A correlation in the Ising antiferromagnet in a field on the edge-decorated triangular lattice

The infinite edge-decorated triangular lattice has sites A, B, C and D in each cell (x,y). The bonds are A–B, A–B(−1,0), B–C, B–C(1,−1), B–D, B–D(0,−1) and their translates, where a bare letter means cell 0. Each site has a spin + or −, and δᵢⱼ is 1 for equal spins and 0 otherwise, while uᵢ is 1 for + and 0 for −. The Boltzmann weight has a factor (1/3)^δᵢⱼ for each bond and (5/2)^uᵢ for each site. Up to a shift of the energy's zero, that is H = −ΣJσᵢσⱼ − hΣσᵢ with βJ = −0.549 and βh = 0.458. Bound ⟨δᵢⱼ⟩ on sites B and C, averaged over the lattice's symmetries, in any periodic Gibbs state.

Bounds are rounded outwards (lower ones down, upper ones up), and the gaps between them come from the printed numbers.

Averaging over lattice symmetries keeps a state Gibbs. In a Gibbs state any finite set of free sites has Boltzmann probabilities given its boundary (the Dobrushin–Lanford–Ruelle equations), but the boundary's distribution is unknown. So any quantity's average lies between its least and greatest conditional mean, and terms that average to zero by symmetry may be added to it first. The tables give these conditional means, with one boundary state for each distinct row of means, and in each ⟨X⟩ is the wanted average.

Let site 0 = A be free, with the boundary 1 = B, 2 = B(−1,0). Take X = (δ₀₁ + δ₀₂)/2.
boundary | odds +:− | X
++ | 5:18 | 5/23
+− | 5:2 | 1/2
−− | 45:2 | 2/47
X is least at −−, so ⟨X⟩ ≥ 2/47. X is greatest at +−, so ⟨X⟩ ≤ 1/2.

Let sites 0 = B(−1,0) and 1 = A be free, with the boundary 2 = A(−1,0), 3 = C(−1,0), 4 = C(0,−1), 5 = D(−1,0), 6 = D(−1,−1), 7 = B. Take X = δ₀₁, Y = u₁, V = (u₂ + u₃ + u₄ + u₅ + u₆)/5 and W = δ₁₇. By symmetry ⟨Y⟩ = ⟨V⟩ and ⟨X⟩ = ⟨W⟩.
boundary | odds ++:+−:−+:−− | X | Y | V | W | X − (3/17)(Y − V) + (5/8)(X − W) | X − (6/5)(Y − V) + (15/22)(X − W)
++++++ | 25:90:7290:2916 | 0.284953 | 0.708749 | 1 | 0.708749 | 0.071 | 0.346
+++++− | 25:10:7290:324 | 0.04563 | 0.95633 | 1 | 0.04367 | 0.055 | 0.099
++++−+ | 25:90:810:324 | 0.2794 | 0.6685 | 4/5 | 0.6685 | 0.059 | 0.172
++++−− | 25:10:810:36 | 61/881 | 835/881 | 4/5 | 46/881 | 0.0538 | −0.096
+++−−+ | 25:90:90:36 | 61/241 | 115/241 | 3/5 | 115/241 | 0.135 | 0.248
+++−−− | 25:10:90:4 | 29/129 | 115/129 | 3/5 | 14/129 | 0.246 | −0.046
++−−−+ | 25:90:10:4 | 29/129 | 35/129 | 2/5 | 35/129 | 0.218 | 0.348
++−−−− | 225:90:90:4 | 229/409 | 315/409 | 2/5 | 94/409 | 0.701 | 0.341
+−−−−+ | 225:810:10:4 | 0.21830 | 0.22402 | 1/5 | 0.22402 | 0.210 | 0.186
+−−−−− | 2025:810:90:4 | 0.69273 | 0.72209 | 1/5 | 0.27791 | 0.860 | 0.3491
−−−−−+ | 2025:7290:10:4 | 0.2175 | 0.2181 | 0 | 0.2181 | 0.179 | −0.045
−−−−−− | 18225:7290:90:4 | 0.7118 | 0.7152 | 0 | 0.2848 | 0.852 | 0.145
X − (3/17)(Y − V) + (5/8)(X − W) is least at ++++−−, so ⟨X⟩ ≥ 0.0538. X − (6/5)(Y − V) + (15/22)(X − W) is greatest at +−−−−−, so ⟨X⟩ ≤ 0.3491.

Using every such identity gives a linear program for the boundary states' probabilities. Each row below adds one set of free sites, which replaces any that it contains. Gaps are relative to |⟨δᵢⱼ⟩ − 1/2|, the distance from random states, which is 0.434 at the last row's midpoint.
region added | unknowns | ⟨δᵢⱼ⟩ ≥ | ⟨δᵢⱼ⟩ ≤ | gap | time
each single site | 16 | 0.049 | 0.380 | 76% | 0.01 s
B(−1,0), A | 40 | 0.061 | 0.136 | 17% | 0.01 s
A, B, A(1,0) | 24 | 0.062 | 0.098 | 8.3% | <0.01 s
B(−1,0), C(−1,0), A | 64 | 0.062 | 0.083 | 4.8% | 0.02 s
D(−1,−1), B(−1,0), C(−1,0), A | 44 | 0.062 | 0.081 | 4.4% | 0.02 s
C(1,−1), A, B, C, A(1,0) | 44 | 0.0631 | 0.0710 | 1.8% | 0.02 s
D(0,−1), C(1,−1), A, B, C, A(1,0) | 40 | 0.0631 | 0.0689 | 1.3% | 0.04 s
D(0,−1), C(1,−1), A, B, C, D, A(1,0) | 13 | 0.0631 | 0.0689 | 1.3% | 0.01 s
D(−1,0), A, B, C, D, B(−1,1), C(−1,1), A(0,1) | 157 | 0.0632 | 0.0689 | 1.3% | 0.8 s
C(1,−1), D(−1,0), A, B, C, D, B(−1,1), C(−1,1), A(0,1) | 97 | 0.0632 | 0.0689 | 1.3% | 0.5 s

In row 8, the range is [0.0556, 0.2803] from one region and its own symmetries alone, [0.0630, 0.0761] with identities between single sites and [0.0631, 0.0708] with those between pairs. With the weight (1/3)^(δᵢⱼ) changed to w^(δᵢⱼ), row 8 gives [0.0062, 0.2362] at w = 1/8, [0.0168, 0.0177] at w = 1/5, [0.2343, 0.2417] at w = 1/2 and [0.4010, 0.4094] at w = 2/3.